Testing eleven moments of three boson modes

The a are boson annihilation operators. Does any state have these means?
  (a) ⟨a₁†a₁⟩ = 0.42, ⟨a₃†a₃⟩ = 0.28, ⟨a₃†a₁²⟩ = 0.1, ⟨a₁†a₁a₂⟩ = 0.26, ⟨a₂†a₃†a₁⟩ = 0.12, ⟨a₂†a₃†a₁²⟩ = 0.2, ⟨a₂†²a₃†a₁⟩ = 0, ⟨a₃†a₁a₂a₃⟩ = −0.2, ⟨a₁†a₂†a₁a₂⟩ = 0.32, ⟨a₁†a₃†a₁a₃⟩ = 0.02, ⟨a₂†a₃†a₂a₃⟩ = 0.18
  (b) ⟨a₁†a₁⟩ = 0.5, ⟨a₃†a₃⟩ = 1.24, ⟨a₃†a₁²⟩ = −0.02, ⟨a₁†a₁a₂⟩ = −0.22, ⟨a₂†a₃†a₁⟩ = −0.22, ⟨a₂†a₃†a₁²⟩ = 0.34, ⟨a₂†²a₃†a₁⟩ = −0.2, ⟨a₃†a₁a₂a₃⟩ = 0.1, ⟨a₁†a₂†a₁a₂⟩ = 0.08, ⟨a₁†a₃†a₁a₃⟩ = 0.02, ⟨a₂†a₃†a₂a₃⟩ = 0.28
  (c) ⟨a₁†a₁⟩ = 0.4, ⟨a₃†a₃⟩ = 1, ⟨a₃†a₁²⟩ = 0.2, ⟨a₁†a₁a₂⟩ = 0.2, ⟨a₂†a₃†a₁⟩ = 0.2, ⟨a₂†a₃†a₁²⟩ = 0, ⟨a₂†²a₃†a₁⟩ = 0, ⟨a₃†a₁a₂a₃⟩ = −0.2, ⟨a₁†a₂†a₁a₂⟩ = 0.2, ⟨a₁†a₃†a₁a₃⟩ = 0, ⟨a₂†a₃†a₂a₃⟩ = 0.2
  (d) ⟨a₁†a₁⟩ = 0.72, ⟨a₃†a₃⟩ = 0.16, ⟨a₃†a₁²⟩ = −0.1, ⟨a₁†a₁a₂⟩ = 0.62, ⟨a₂†a₃†a₁⟩ = 0.12, ⟨a₂†a₃†a₁²⟩ = −0.32, ⟨a₂†²a₃†a₁⟩ = −0.1, ⟨a₃†a₁a₂a₃⟩ = 0.1, ⟨a₁†a₂†a₁a₂⟩ = 0.04, ⟨a₁†a₃†a₁a₃⟩ = 0.16, ⟨a₂†a₃†a₂a₃⟩ = 0.14

(a) For A = x₁·a₁ + x₂·a₁†a₃ + x₃·a₂†a₁ + x₄·a₂a₃ with real x, every state has ⟨A†A⟩ = xᵀMx ≥ 0. Here Mᵢⱼ is the real part of ⟨Oᵢ†Oⱼ⟩, for the operators O in A. The given means are real, so the adjoint of each operator has the same mean:
  M₁₁ = ⟨a₁†a₁⟩; M₁₂ = ⟨a₃†a₁²⟩; M₁₃ = ⟨a₁†a₁a₂⟩; M₁₄ = ⟨a₂†a₃†a₁⟩
  M₂₂ = ⟨a₃†a₃⟩ + ⟨a₁†a₃†a₁a₃⟩; M₂₃ = ⟨a₂†a₃†a₁²⟩; M₂₄ = ⟨a₃†a₁a₂a₃⟩
  M₃₃ = ⟨a₁†a₁⟩ + ⟨a₁†a₂†a₁a₂⟩; M₃₄ = ⟨a₂†²a₃†a₁⟩
  M₄₄ = ⟨a₂†a₃†a₂a₃⟩
With the given numbers, M = [[0.42, 0.1, 0.26, 0.12], [0.1, 0.3, 0.2, −0.2], [0.26, 0.2, 0.74, 0], [0.12, −0.2, 0, 0.18]]. No principal 2 × 2 minor is negative. Completing squares,
  50xᵀMx = (1/9)(6x₁ − 10x₂ + 9x₄)² + (5/63)(21x₁ + 7x₂ + 18x₃)² + (1/553)(−119x₁ + 79x₃)² − (3445/79)x₁².

The squared forms are independent, so a negative coefficient makes xᵀMx negative for some x, and no state has these means. For example, A = a₁ − a₁†a₃ − 2a₂a₃ demands ⟨a₁†a₁⟩ + ⟨a₃†a₃⟩ − 4⟨a₂†a₃†a₁⟩ − 2⟨a₃†a₁²⟩ + 4⟨a₃†a₁a₂a₃⟩ + ⟨a₁†a₃†a₁a₃⟩ + 4⟨a₂†a₃†a₂a₃⟩ ≥ 0, but 0.42 + 0.28 − 4·0.12 − 2·0.1 + 4·(−0.2) + 0.02 + 4·0.18 = −0.04.

(b) With the given numbers, M = [[0.5, −0.02, −0.22, −0.22], [−0.02, 1.26, 0.34, 0.1], [−0.22, 0.34, 0.58, −0.2], [−0.22, 0.1, −0.2, 0.28]]. Completing squares,
  50xᵀMx = (1/14)(−11x₁ + 5x₂ − 10x₃ + 14x₄)² + (1/119)(−44x₁ + 48x₂ + 51x₃)² + (1/102)(3x₁ + 703x₂)² − (14410/3)x₂².

No state has these means: A = 2a₁ + 2a₂†a₁ − a₁†a₃ + 2a₂a₃ demands 8⟨a₁†a₁⟩ + ⟨a₃†a₃⟩ + 8⟨a₂†a₃†a₁⟩ − 4⟨a₃†a₁²⟩ + 8⟨a₁†a₁a₂⟩ − 4⟨a₃†a₁a₂a₃⟩ + 8⟨a₂†²a₃†a₁⟩ − 4⟨a₂†a₃†a₁²⟩ + 4⟨a₁†a₂†a₁a₂⟩ + ⟨a₁†a₃†a₁a₃⟩ + 4⟨a₂†a₃†a₂a₃⟩ ≥ 0, but 8·0.5 + 1.24 + 8·(−0.22) − 4·(−0.02) + 8·(−0.22) − 4·0.1 + 8·(−0.2) − 4·0.34 + 4·0.08 + 0.02 + 4·0.28 = −0.1.

(c) With the given numbers, M = [[0.4, 0.2, 0.2, 0.2], [0.2, 1, 0, −0.2], [0.2, 0, 0.6, 0], [0.2, −0.2, 0, 0.2]]. Completing squares,
  5xᵀMx = (1/3)(x₁ + 3x₃)² + (x₁ − x₂ + x₄)² + (2/3)(x₁ + 3x₂)² − 2x₂².

No state has these means: A = 2a₁ − a₂†a₁ − a₁†a₃ − 3a₂a₃ demands 5⟨a₁†a₁⟩ + ⟨a₃†a₃⟩ − 12⟨a₂†a₃†a₁⟩ − 4⟨a₃†a₁²⟩ − 4⟨a₁†a₁a₂⟩ + 6⟨a₃†a₁a₂a₃⟩ + 6⟨a₂†²a₃†a₁⟩ + 2⟨a₂†a₃†a₁²⟩ + ⟨a₁†a₂†a₁a₂⟩ + ⟨a₁†a₃†a₁a₃⟩ + 9⟨a₂†a₃†a₂a₃⟩ ≥ 0, but 5·0.4 + 1 − 12·0.2 − 4·0.2 − 4·0.2 + 6·(−0.2) + 0.2 + 9·0.2 = −0.2.

(d) With the given numbers, M = [[0.72, −0.1, 0.62, 0.12], [−0.1, 0.32, −0.32, 0.1], [0.62, −0.32, 0.76, −0.1], [0.12, 0.1, −0.1, 0.14]]. Completing squares,
  50xᵀMx = (1/7)(6x₁ + 5x₂ − 5x₃ + 7x₄)² + (1/609)(−65x₁ + 87x₂ − 87x₃)² + (2/11)(13x₁ + 11x₃)² − (6515/957)x₁².

No state has these means: A = a₁ − a₂†a₁ − a₂a₃ demands 2⟨a₁†a₁⟩ − 2⟨a₂†a₃†a₁⟩ − 2⟨a₁†a₁a₂⟩ + 2⟨a₂†²a₃†a₁⟩ + ⟨a₁†a₂†a₁a₂⟩ + ⟨a₂†a₃†a₂a₃⟩ ≥ 0, but 2·0.72 − 2·0.12 − 2·0.62 + 2·(−0.1) + 0.04 + 0.14 = −0.06.